Barta bounds for the 6gφ level of PN²¹⁺ at R = 1.2

An electron in ℝ³ has H = −½Δ − 15/r_A − 7/r_B in atomic units, with A and B fixed 1.2 apart. With ξ = (r_A+r_B)/1.2 and η = (r_B−r_A)/1.2, 6gφ is ρ³e^(3iφ)f(ξ)g(η), in cylindrical ρ and φ, where f has one node and g has one node. We enclose its energy E without any integral.

Bounds are rounded outwards (lower ones down, upper ones up). Gaps come from the printed bounds.

For E = −(25/18)p², 2r_Ar_B(H−E) acts on fg as the sum of
X = −(ξ²−1)∂² − 8ξ∂ + p²(ξ²−1) − 26.4ξ and Y = −(1−η²)∂² + 8η∂ + p²(1−η²) − 9.6η.
X's second eigenvalue α and Y's second β grow with p and cancel at 6gφ, so α + β ≥ 0 at some p proves E ≥ −(25/18)p². Barta's inequality, applied between the nodes, keeps them within the ranges of Xf/f and Yg/g for trial functions with the right numbers of nodes. These ratios have poles unless Xf and Yg vanish at the nodes.

From below, take p = 2.14, t = (ξ−1)/(ξ+1) in [0,1), and f = (ξ+1)^(2.17) e^(−2.14ξ)h(t). Then Xf/f has the term (4.28×6.17 − 26.4)ξ ≥ 0.0076, and the rest is −17.9676 − 11.2189t − [t(1−t)²h″ + (4 − 6.22t − 6.34t²)h′]/h. Put h = (t−0.452)exp(∫v dt) with v ≈ 0.3931, which makes Xf vanish at 0.452. That makes the rest
−10.6906 − 1.3710t + 2.0153t² − 0.1546t³,
whose turning and end values are −10.6906 at t = 0, −10.9302 at 0.35 and −10.2008 at 1. Adding the ξ term's 0.0076, α ≥ −10.923.
Put g = (η−0.25)exp(∫v dη) with v = ℓ + (η−0.25)(0.35), where ℓ ≈ 1.0667 has the least degree that makes Yg vanish at 0.25. Then Yg/g = 4.5796 − 9.6η − 4.5796η² − (1−η²)(1.3088 + 0.6854η + 0.1225η²) + 8η(0.9792 + 0.35η) − (−7.8333 − 2.1333η − 0.7η²), the last bracket coming from differentiating the factor (η−0.25). That is
11.1042 − 0.3188η + 0.1067η² + 0.6854η³ + 0.1225η⁴,
whose turning and end values are 10.9667 at η = −1, 11.2124 at −0.48, 11.0367 at 0.33 and 11.7000 at 1. So β ≥ 10.966, α + β ≥ 0.043, and E ≥ −(25/18)(2.14)² ≥ −6.361. Here and below, coefficients are shown rounded, but each step and value uses the exact ones.

From above, take p = 2.1, and f = (ξ+1)^(2.28) e^(−2.1ξ)h(t). Then Xf/f has the term (4.2×6.28 − 26.4)ξ ≤ −0.024, and the rest is −18.696 − 12.038t − [t(1−t)²h″ + (4 − 5.84t − 6.56t²)h′]/h. Put h = (t−0.463)exp(∫v dt) with v ≈ 0.413, which makes Xf vanish at 0.463. That makes the rest
−11.707 − 1.971t + 2.222t² − 0.170t³,
whose turning and end values are −11.707 at t = 0, −12.160 at 0.47 and −11.626 at 1. Adding the ξ term's −0.024, α ≤ −11.64.
Put g = (η−0.25)exp(∫v dη) with v = ℓ + (η−0.25)(0.28), where ℓ ≈ 1.067 has the least degree that makes Yg vanish at 0.25. Then Yg/g = 4.41 − 9.6η − 4.41η² − (1−η²)(1.273 + 0.558η + 0.078η²) + 8η(0.997 + 0.28η) − (−7.973 − 2.133η − 0.56η²)
= 11.110 − 0.051η − 0.415η² + 0.558η³ + 0.078η⁴,
whose turning and end values are 10.267 at η = −1, 11.111 at −0.06, 11.055 at 0.51 and 11.280 at 1. So β ≤ 11.28, α + β ≤ −0.36, and E ≤ −(25/18)(2.1)² ≤ −6.12.

At p = 2.14, α's floor −10.923 becomes −14.22 with the node 0.452 at 0.442 and −12.70 with the node 0.452 at 0.462. At p = 2.14, β's floor 10.966 becomes 9.30 with the node 0.25 at 0.2, 8.84 with the node 0.25 at 0.3 and 7.46 without the coefficient 0.35. Without (ξ+1)^(2.17), Xf/f would fall like −9.28ξ and give no bound.

Tuning p, the nodes and the polynomials in the two exponents, of the listed degrees in t and η, gives these bounds on E. It starts from a fit to the finite-difference results below. The slack is how far the floors lie under α and β at the true p.
degrees | lower | upper | gap/(−E) | slack under α, β | time
1, 1 | −6.85 | −6.10 | 12% | 0.05, 3 | 80 ms
1, 2 | −6.35 | −6.22 | 2.1% | 0.05, 0.2 | 80 ms
2, 3 | −6.3083 | −6.3049 | 0.054% | 0.009, 0.002 | 70 ms
2, 4 | −6.3081 | −6.3049 | 0.051% | 0.009, 0.0008 | 80 ms
3, 5 | −6.30653 | −6.30622 | 0.0049% | 0.0001, 6×10⁻⁵ | 90 ms
4, 7 | −6.3064953 | −6.3064874 | 0.00013% | 3×10⁻⁵, 2×10⁻⁶ | 0.1 s

Finite differences, uncertified, give E ≈ −6.30649 and α = −β ≈ −11.15, with f vanishing at t ≈ 0.454 and g vanishing at η ≈ 0.250.